The order of the levels of a one-electron model of La

In the continuum in three dimensions, H = −½∇² + V(r) in atomic units, with V(r) = −(1 + 56/(1 + 3.8(e^(1.4r) − 1)))/r. The parameters are round model values. A level's label starts with its number of radial nodes plus ℓ + 1. In what order do the bound levels come, as 57 spin-½ particles fill them, and how short a proof does each step have?

Bounds are rounded outwards (lower ones down, upper ones up), and each staircase's heights away from the curve that it bounds, sometimes with an extra margin. Gaps between levels come from the printed numbers.

At a fixed energy ε, w = √r times the radial function obeys w″ = Qw in the variable ln r, with Q = (ℓ + ½)² + 2r²(V − ε). By Sturm's theorem its zeros count the sector's levels below ε, and raising Q can only remove zeros. So a staircase above Q can prove that one level is below ε, and a staircase below Q that the next is above. The table lists consecutive levels from a validated integration, leaving out the deepest, with the running number of states. It then gives the gap to the next level, between the middles of their intervals and relative to the lower one's binding energy, a separating ε, and the fewest steps found for the two staircases, with at most 60 each and round radii.

level | E between | states | gap | ε | steps
4s | −6.604 and −6.603 | 30 | 26% | – | none found
4p | −4.864 and −4.863 | 36 | 62% | −3 | 22 + 17
4d | −1.843 and −1.842 | 46 | 67% | −1.2 | 28 + 29
5s | −0.6000 and −0.5999 | 48 | 54% | – | none found
5p | −0.2732 and −0.2731 | 54 | 59% | −0.16 | 31 + 27
6s | −0.1113 and −0.1112 | 56 | 33% | – | none found
6p | −0.07493 and −0.07492 | 62 | 23% | – | none found
5d | −0.05793 and −0.05792 | 72 | 12% | – | none found
7s | −0.05070 and −0.05069 | 74 | 24% | – | none found
7p | −0.03838 and −0.03837 | 80 | – | – | –
In this model the 57 particles leave five places free in 6p.

One of these pairs of staircases is written out below. On a step of height ±k², let a be k times its length in ln r. Then y = w′/w becomes k(y + k tanh a)/(k + y tanh a) for +k², and k(y − k tan a)/(k + y tan a) for −k². A finite first step starts w at y = k, and the last step adds a zero if it's entered with y < −k. A wall is an infinitely high step, which starts w at zero or ends the count. Each row gives the radius where a step ends, its height (proved in interval arithmetic), a, the new y and the zeros so far. The proof itself uses unrounded a and y.

For 4p < −3, Q = 2.25 − 2r + 6r² − 560r/(19e^(1.4r) − 14), and a staircase above Q must give at least three zeros:
r | height | a | y | zeros
0.0125 | 2.26 | – | 1.503 | 0
0.0205 | 0.92 | 0.4745 | 1.139 | 0
0.0275 | 0.15 | 0.1138 | 0.8871 | 0
0.034 | −0.48 | 0.1470 | 0.6595 | 0
0.041 | −1.02 | 0.1891 | 0.4144 | 0
0.049 | −1.57 | 0.2233 | 0.1207 | 0
0.058 | −2.15 | 0.2472 | −0.2443 | 0
0.069 | −2.76 | 0.2885 | −0.7710 | 0
0.082 | −3.43 | 0.3197 | −1.605 | 0
0.15 | −4.15 | 1.230 | 6.009 | 1
0.19 | −6.81 | 0.6169 | 1.579 | 1
0.23 | −7.77 | 0.5326 | −0.04771 | 1
0.55 | −8.42 | 2.530 | 1.965 | 2
0.66 | −7.36 | 0.4946 | 0.3610 | 2
0.76 | −6.16 | 0.3501 | −0.5179 | 2
0.86 | −4.79 | 0.2705 | −1.204 | 2
0.97 | −3.11 | 0.2123 | −1.857 | 2
1.1 | −0.94 | 0.1219 | −2.582 | 2
1.3 | 2.75 | 0.2770 | −3.683 | 2
1.6 | 8.97 | 0.6219 | −6.328 | 2
2.55 | 34.01 | 2.718 | 7.225 | 3
∞ | wall | – | – | 3

For 4d > −3, Q = 6.25 − 2r + 6r² − 560r/(19e^(1.4r) − 14), and a staircase below Q must give at most one zero:
r | height | a | y | zeros
0.048 | 1.91 | – | 1.382 | 0
0.067 | 0.68 | 0.2750 | 1.106 | 0
0.083 | −0.21 | 0.09813 | 0.8572 | 0
0.098 | −0.93 | 0.1602 | 0.6133 | 0
0.115 | −1.65 | 0.2055 | 0.3143 | 0
0.135 | −2.36 | 0.2463 | −0.06845 | 0
0.155 | −2.96 | 0.2377 | −0.4900 | 0
0.18 | −3.57 | 0.2825 | −1.123 | 0
0.22 | −4.3 | 0.4161 | −2.681 | 0
0.54 | −5.25 | 2.057 | 0.5136 | 1
0.64 | −4.51 | 0.3608 | −0.2636 | 1
0.74 | −3.59 | 0.2751 | −0.8310 | 1
0.85 | −2.43 | 0.2160 | −1.329 | 1
0.97 | −0.94 | 0.1280 | −1.765 | 1
1.15 | 0.88 | 0.1597 | −2.302 | 1
1.45 | 3.93 | 0.4595 | −2.894 | 1
∞ | 9.75 | – | k ≈ 3.122 | 1